Weighted clusters for the spin-1 bilinear-biquadratic model on the body-centred cubic lattice, b = −1

Spins 1 sit on the infinite body-centred cubic lattice. Its 3D cell has one site (A), and A(1,0,0) is A shifted by (1,0,0) cells. Each cell's four bonds are equivalent, with J = 1: A–A(1,0,0), A–A(0,1,0), A–A(0,0,1), A–A(1,1,1).
H = Σ J [Sᵢ·Sⱼ + b (Sᵢ·Sⱼ)²] counts each bond once, with b = −1 and ħ = 1. Bound the ground-state energy per site, e.

Bounds are rounded outwards (lower ones down, upper ones up). Gaps and percentages come from the printed numbers.

Let c be the mean of ⟨S·S⟩ over the bonds and q that of ⟨(S·S)²⟩ over the bonds. Then e = 4c − 4q. One bond has S·S = −2, −1, 1 at total spin 0, 1, 2, with levels −6, −2, 0. Term by term, e ≥ −4 × 6 = −24.0000.

Any state bounds e from above. These repeat a unit along the given cell vectors, perhaps with commuting or disjoint gates on top, so that interval arithmetic can evaluate them on the infinite lattice.
optimized unit | repeated by | e ≤
two unentangled spins | (1,1,0) (1,0,1) (0,1,1) | −12 + 10⁻⁶
one 8-site cluster | (2,2,2) (1,0,−1) (0,2,0) | −12.2757
one 8-site cluster joined by two 3-site and one 2-site gate | (2,2,2) (1,0,−1) (0,2,0) | −12.3859

For Anderson's cluster bound, spread one cell's total couplings, 4 for c and −4 for q, over the matching terms in a cluster, to make an operator W. Averaged over its symmetry copies, ⟨W⟩ = e in the ground state, so e ≥ λ for its lowest eigenvalue λ. The weights can be tuned, and other terms added with weights that cancel over equivalent places, since neither changes that average. These are six of 31 clusters tried with tuned weights, each the best trade-off of bound and simplicity in its size range, except V, picked as a weaker contrast:
I, A with three of its eight neighbours: A, A(0,−1,0), A(0,0,−1), A(1,1,1)
II, A with four of its eight neighbours: A, A(−1,0,0), A(0,−1,0), A(0,0,−1), A(1,1,1)
III, A with six of its eight neighbours: A, A(0,−1,0), A(0,0,−1), A(1,1,1), A(0,1,0), A(0,0,1), A(−1,−1,−1)
IV, A with seven of its eight neighbours: A, A(−1,0,0), A(0,−1,0), A(0,0,−1), A(1,1,1), A(0,1,0), A(0,0,1), A(−1,−1,−1)
V, a bond with two of its 14 neighbours and four further sites: A, A(1,0,0), A(−1,0,0), A(2,0,0), A(−2,0,0), A(3,0,0), A(−3,0,0), A(4,0,0)
VI, A with its eight neighbours: A, A(1,0,0), A(−1,0,0), A(0,1,0), A(0,−1,0), A(0,0,1), A(0,0,−1), A(1,1,1), A(−1,−1,−1)

The table has certified lower bounds on e, with the number of free weights in brackets. The gap is from a row's best bound to the best trial state's energy, relative to 7.0526, that state's depth below the infinite-temperature energy −16/3.
cluster | sites | bonds | equal weights | tuned weights | added pair terms | added four-site terms | gap | seconds
I | 4 | 3 | −15.4435 | none free | none free | none free | 43% | <0.1
II | 5 | 4 | −14.5208 | none free | none free | none free | 30% | <0.1
III | 7 | 6 | −13.6389 | none free | none free | none free | 18% | <0.1
IV | 8 | 7 | −13.3945 | −13.3945 (4) | −13.3945 (10) | −13.3945 (36) | 14% | 0.5
V | 8 | 7 | −17.0410 | −16.3215 (6) | −16.3215 (18) | −16.3215 (66) | 56% | 5
VI | 9 | 8 | −13.2135 | none free | none free | not run | 12% | 0.2
The 7 sites of III beat the 8 of V by 2.6826.

Number the sites of VI from 1 to 9. Equal weights put 0.5 for c on 1–2, 1–3, 1–4, 1–5, 1–6, 1–7, 1–8, 1–9; −0.5 for q on 1–2, 1–3, 1–4, 1–5, 1–6, 1–7, 1–8, 1–9. For total Sᶻ = 5, 6, 7, 8, 9, W's lowest levels are −13.2134, −13.2134, −13.2134, −4.5000, 0.0000, and no other sector goes below the least of them. Interval Cholesky factorization proves W ≥ −13.2135, so e ≥ −13.2135.

So −13.2135 ≤ e ≤ −12.3859, which is 0.3859 to 1.2135 below the unentangled state's −12. Diagonalizing 12 sites with periods (2,3,1) (1,0,2) (1,−1,−1) gives an uncertified −10.0549, which the upper bound rules out for the infinite lattice.
uncertified mean | optimum of cluster VI | best trial state | difference × coefficient in e
c | −1.0967 | −1.0298 | 0.2676
q | 2.2067 | 2.0667 | 0.5600
The last column adds up to 0.8276, which is cluster VI's gap.

Retuning cluster IV, without added terms, at other values of b gives these bounds, beside its uncertified means:
b | e ≥ | c | q
−1.75 | −20.1429 | −1.08 | 2.26
−1.5 | −17.8871 | −1.09 | 2.25
−1.25 | −15.6371 | −1.10 | 2.25
−0.75 | −11.1619 | −1.12 | 2.23
−0.5 | −8.9430 | −1.13 | 2.21
0 | −4.5715 | −1.14 | 2.15
Used as a trial state at another b, the original ground state has energy e + (4q)(b + 1), which can't be below that row's bound. Since e ≤ −12.3859, b = 0 gives q ≥ (−4.5715 + 12.3859)/4 ≥ 1.953 and b = −1.75 gives q ≤ (−20.1429 + 12.3859)/(−3) ≤ 2.586.